A wire network of eight cells at flux 1/5 per square

· · 1 · · ·
· 2 3 4 5 5
· 2 3 6 7 ·
8 8 8 6 · ·

Equal digits mark the unit squares of one cell, and thin wires follow the cells' outlines. With f = 1/5 flux quanta per square, bound the lowest eigenvalue λ of (−i d/ds − a)², where a is the vector potential along a wire and junctions are Kirchhoff. In a superconductor, λ sets the Little–Parks shift of Tc.

Bounds are rounded outwards (lower ones down, upper ones up). Percentages come from the printed bounds.

From the picture's lower left corner, the junctions are at A(2, 3), B(3, 3), C(4, 3), D(3, 2), E(4, 2), F(5, 2), G(1, 1), H(2, 1), I(3, 1), J(4, 1), K(3, 0). A ring of length P whose flux is δ from an integer costs at least (2πδ/P)². Share out each wire's kinetic energy among rings:

cells enclosed | wires | P | flux | level | share | share×level ≥
1 | AB AB′ | 4 | 1/5 | π²/100 | 3/5 | 0.0592
2 | AG AH GH | 6 | 2/5 | 4π²/225 | 2/5 | 0.0701
3 | AB AH BD DI HI | 6 | 2/5 | 4π²/225 | 1/10 | 0.0175
6 | DE DI EJ IK JK | 6 | 2/5 | 4π²/225 | 3/10 | 0.0526
7 | EF EJ FJ | 4 | 1/5 | π²/100 | 1/10 | 0.0098
8 | GH GK HI IK | 8 | 3/5 | π²/100 | 3/5 | 0.0592
4, 5 | BC BD CF DE EF | 8 | 3/5 | π²/100 | 1/2 | 0.0493
4, 6 | BC BD CE DI EJ IK JK | 8 | 3/5 | π²/100 | 1/10 | 0.0098
5, 7 | CE CF EJ FJ | 8 | 3/5 | π²/100 | 1/2 | 0.0493
1, 2, 3, 4, 6, 7, 8 | AB′ AG BC CE EF FJ GK JK | 18 | 12/5 | 4π²/2025 | 2/5 | 0.0077

No wire's shares may exceed 1 in all, and each wire collects share×level from every ring through it. The phase θ is for later.

wire | cells beside it | ℓ | θ = 2πf∫x dy | share used | cost per probability
AB | 1, 3 | 1 | 0 | 7/10 | 0.0592 + 0.0175 = 0.0767
AB′ | 1 | 3 | −2π/5 | 1 | 0.0592 + 0.0077 = 0.0669
AG | 2 | 3 | −4π/5 | 4/5 | 0.0701 + 0.0077 = 0.0778
AH | 2, 3 | 2 | −8π/5 | 1/2 | 0.0701 + 0.0175 = 0.0876
BC | 4 | 1 | 0 | 1 | 0.0493 + 0.0098 + 0.0077 = 0.0668
BD | 3, 4 | 1 | −6π/5 | 7/10 | 0.0175 + 0.0493 + 0.0098 = 0.0766
CE | 4, 5 | 1 | −8π/5 | 1 | 0.0098 + 0.0493 + 0.0077 = 0.0668
CF | 5 | 4 | −12π/5 | 1 | 0.0493 + 0.0493 = 0.0986
DE | 4, 6 | 1 | 0 | 4/5 | 0.0526 + 0.0493 = 0.1019
DI | 3, 6 | 1 | −6π/5 | 1/2 | 0.0175 + 0.0526 + 0.0098 = 0.0799
EF | 5, 7 | 1 | 0 | 1 | 0.0098 + 0.0493 + 0.0077 = 0.0668
EJ | 6, 7 | 1 | −8π/5 | 1 | 0.0526 + 0.0098 + 0.0098 + 0.0493 = 0.1215
FJ | 7 | 2 | −2π | 1 | 0.0098 + 0.0493 + 0.0077 = 0.0668
GH | 2, 8 | 1 | 0 | 1 | 0.0701 + 0.0592 = 0.1293
GK | 8 | 5 | 0 | 1 | 0.0592 + 0.0077 = 0.0669
HI | 3, 8 | 1 | 0 | 7/10 | 0.0175 + 0.0592 = 0.0767
IK | 6, 8 | 1 | −6π/5 | 1 | 0.0526 + 0.0592 + 0.0098 = 0.1216
JK | 6 | 2 | −8π/5 | 4/5 | 0.0526 + 0.0098 + 0.0077 = 0.0701

The cheapest wire bounds the whole, so λ ≥ 0.0668, set by BC, CE, EF and FJ. From above, London's trial state has constant modulus. If its phase winds (0, 0, 1, 0, 1, 0, 0, 1) times around the cells, its loop currents 2πj obey Kirchhoff's equations, with lengths as resistances and winding − flux as the source:

4j₁ − j₃ = −1/5
6j₂ − 2j₃ − j₈ = −2/5
−j₁ − 2j₂ + 6j₃ − j₄ − j₆ − j₈ = 1 − 2/5
−j₃ + 4j₄ − j₅ − j₆ = −1/5
−j₄ + 6j₅ − j₇ = 1 − 2/5
−j₃ − j₄ + 6j₆ − j₇ − j₈ = −2/5
−j₅ − j₆ + 4j₇ = −1/5
−j₂ − j₃ − j₆ + 8j₈ = 1 − 3/5

Thus j ≈ (−0.03011, −0.03198, 0.07957, −0.02169, 0.08945, −0.05579, −0.04158, 0.04898), and Σj×(right side) ≈ 0.1748. Times 4π², over the total length 32, this gives λ ≤ 0.2157. The windings (0, 0, 1, 0, 0, 0, 0, 1) give the next-lowest value, 0.2226.

Solving on each wire gives an exact count. The levels below k² number Σ⌊kℓ/π⌋ plus the negative pivots of the Hermitian matrix with diagonal Σ cot kℓ and off-diagonals −Σexp(iθ)/sin kℓ.

Here every kℓ is below π, so only the pivots count.

k | pivots, A to K | count
0.3943 | 4.21, 5.32, 3.53, 5.48, 6.02, 2.51, 1.85, 2.56, 3.30, 1.90, 0.0038 | 0
0.3944 | 4.21, 5.32, 3.53, 5.47, 6.01, 2.51, 1.85, 2.55, 3.30, 1.90, −0.0010 | 1

The count gives 0.155472 ≤ λ ≤ 0.155552. The rings reach 43% of that upper bound, and London's exceeds it by 39%.

The three methods at this and other fields:

flux f | rings' bound, best shares | λ | London's bound | windings
1/16 | 0.0327 | 0.0511 to 0.0512 | 0.0535 | (0, 0, 0, 0, 0, 0, 0, 0)
1/8 | 0.0569 | 0.120 to 0.121 | 0.163 | (0, 0, 0, 0, 0, 0, 0, 1)
3/16 | 0.0776 | 0.156 to 0.157 | 0.214 | (0, 0, 1, 0, 0, 0, 0, 1)
1/5 | 0.0701 | 0.155472 to 0.155552 | 0.216 | (0, 0, 1, 0, 1, 0, 0, 1)
1/4 | 0.0503 | 0.141 to 0.142 | 0.224 | (0, 0, 1, 0, 1, 0, 0, 1)
3/8 | 0.0345 | 0.0969 to 0.0970 | 0.153 | (0, 1, 1, 0, 1, 1, 0, 1)
1/2 | 0.0709 | 0.145 to 0.146 | 0.275 | (0, 1, 1, 1, 1, 1, 0, 2)